Rydberg blockade on a 6×6 array, at detuning Δ = 1

36 atoms sit on a square grid of spacing 1:
  1  2  3  4  5  6
  7  8  9 10 11 12
 13 14 15 16 17 18
 19 20 21 22 23 24
 25 26 27 28 29 30
 31 32 33 34 35 36
A radius of 1.6 blockades 110 pairs. No such pair may be doubly excited. In units of half the Rabi frequency, H = −Σ σˣᵢ − Δk on the allowed configurations, where k counts excited atoms and Δ = 1. Bound the lowest energy E₀.

Bounds, including those on Hψ/ψ, ⟨k⟩ and the cliques' levels, are rounded outwards (lower ones down, upper ones up). Widths come from the printed bounds.

Keeping the blockade only inside the cliques {1,2,7,8}, {3,4,9,10}, {5,6,11,12}, {13,14,19,20}, {15,16,21,22}, {17,18,23,24}, {25,26,31,32}, {27,28,33,34}, {29,30,35,36} enlarges the space, which can only lower the energy. Each clique is then a superatom whose drive grows as √size, with lowest level −(1 + √(1 + 4×4))/2 > −2.562, so E₀ ≥ −9×2.562 = −23.058.

Off-diagonal elements are ≤ 0, so E₀ ≥ min Hψ/ψ for any ψ > 0 (Barta). The N(k) configurations with k excitations leave at most F(k) atoms free to be excited. Take ψ = 0.64ᵏ. Then Hψ/ψ (last column) is lowest for an excited set that leaves the most free:
k | N | such a set | its free atoms | F | −k/0.64 − k − 0.64F ≥
0 | 1 | {} | {1…36} | 36 | −23.04
1 | 36 | {1} | {3,4,5,6,9…36} | 32 | −23.05
2 | 520 | {1,3} | {5,6,11…36} | 28 | −23.05
3 | 3920 | {1,3,5} | {13…36} | 24 | −23.05
4 | 16,834 | {1,3,5,13} | {15,16,17,18,21…36} | 20 | −23.05
5 | 42,368 | {1,3,5,13,15} | {17,18,23…36} | 16 | −23.06
6 | 62,266 | {1,3,5,13,15,17} | {25…36} | 12 | −23.06
7 | 51,504 | {1,3,5,13,15,17,25} | {27,28,29,30,33,34,35,36} | 8 | −23.06
8 | 21,792 | {1,3,5,13,15,17,25,27} | {29,30,35,36} | 4 | −23.06
9 | 3600 | {1,3,5,13,15,17,25,27,29} | {} | 0 | −23.07
So this ψ gives E₀ ≥ −23.07. From above, ψ = 0.7ᵏ weights the rows by N×0.49ᵏ ≈ 1, 17.6, 125, 461, 970, 1197, 862, 349, 72.4, 5.86. The unrounded weights give ⟨k⟩ ≥ 4.8666, so E₀ ≤ −(1 + 2/0.7)⟨k⟩ ≤ −18.77.

Now let ψ be any function of k. Barta gives E₀ ≥ −23.06 if every ratio r(k) = ψ(k+1)/ψ(k) has F(k)r(k) ≤ 23.06 − k − k/r(k−1). Rounding each down:
  r(0) = 23.06/36 → 0.6405
  r(1) = (23.06 − 1 − 1/0.6405)/32 → 0.6405
  r(2) = (23.06 − 2 − 2/0.6405)/28 → 0.6406
  r(3) = (23.06 − 3 − 3/0.6406)/24 → 0.6407
  r(4) = (23.06 − 4 − 4/0.6407)/20 → 0.6408
  r(5) = (23.06 − 5 − 5/0.6408)/16 → 0.641
  r(6) = (23.06 − 6 − 6/0.641)/12 → 0.6416
  r(7) = (23.06 − 7 − 7/0.6416)/8 → 0.6437
  r(8) = (23.06 − 8 − 8/0.6437)/4 → 0.6579
and finally 23.06 − 9 − 9/0.6579 ≈ 0.38 ≥ 0. This is a tridiagonal eigenproblem with squared off-diagonals (k+1)F(k) = 36, 64, 84, 96, 100, 96, 84, 64, 36. Rayleigh's upper bound replaces F(k) by its mean (k+1)N(k+1)/N(k), giving 36, 2²×520/36 ≈ 57.8, 3²×3920/520 ≈ 67.8, 4²×16834/3920 ≈ 68.7, 5²×42368/16834 ≈ 62.9, 6²×62266/42368 ≈ 52.9, 7²×51504/62266 ≈ 40.5, 8²×21792/51504 ≈ 27.1, 9²×3600/21792 ≈ 13.4.

Barta's and Rayleigh's bounds, each optimized separately, with parameters counted after symmetry and widths relative to the 10.6739 that driving provably gains below −9:
  ψ(k), from the two tridiagonal eigenvalues (9 parameters): [−23.0540, −18.8359], 40%
  a factor per excited atom (6 parameters, 0.4 s): [−23.0540, −19.5054], 33%
  × a function of k (14 parameters, 1 s): [−22.3989, −19.5199], 27%
  × a factor per free atom (19 parameters, 1 s): [−20.5619, −19.6542], 8.5%
  × pair factors at distance 2 in the blockade graph (39 parameters, 3 s): [−20.2571, −19.6607], 5.6%
  eigenvector (all 202,841 configurations, 0.8 s): [−19.6740, −19.6739]

Eigenvectors also give E₀ ≥ −18.3978 at Δ = 0.75 and −21.0495 at 1.25. By concavity in Δ, the ground state's ⟨k⟩ lies between 4(19.6739 − 18.3978) = 5.1044 and 4(21.0495 − 19.6739) = 5.5024.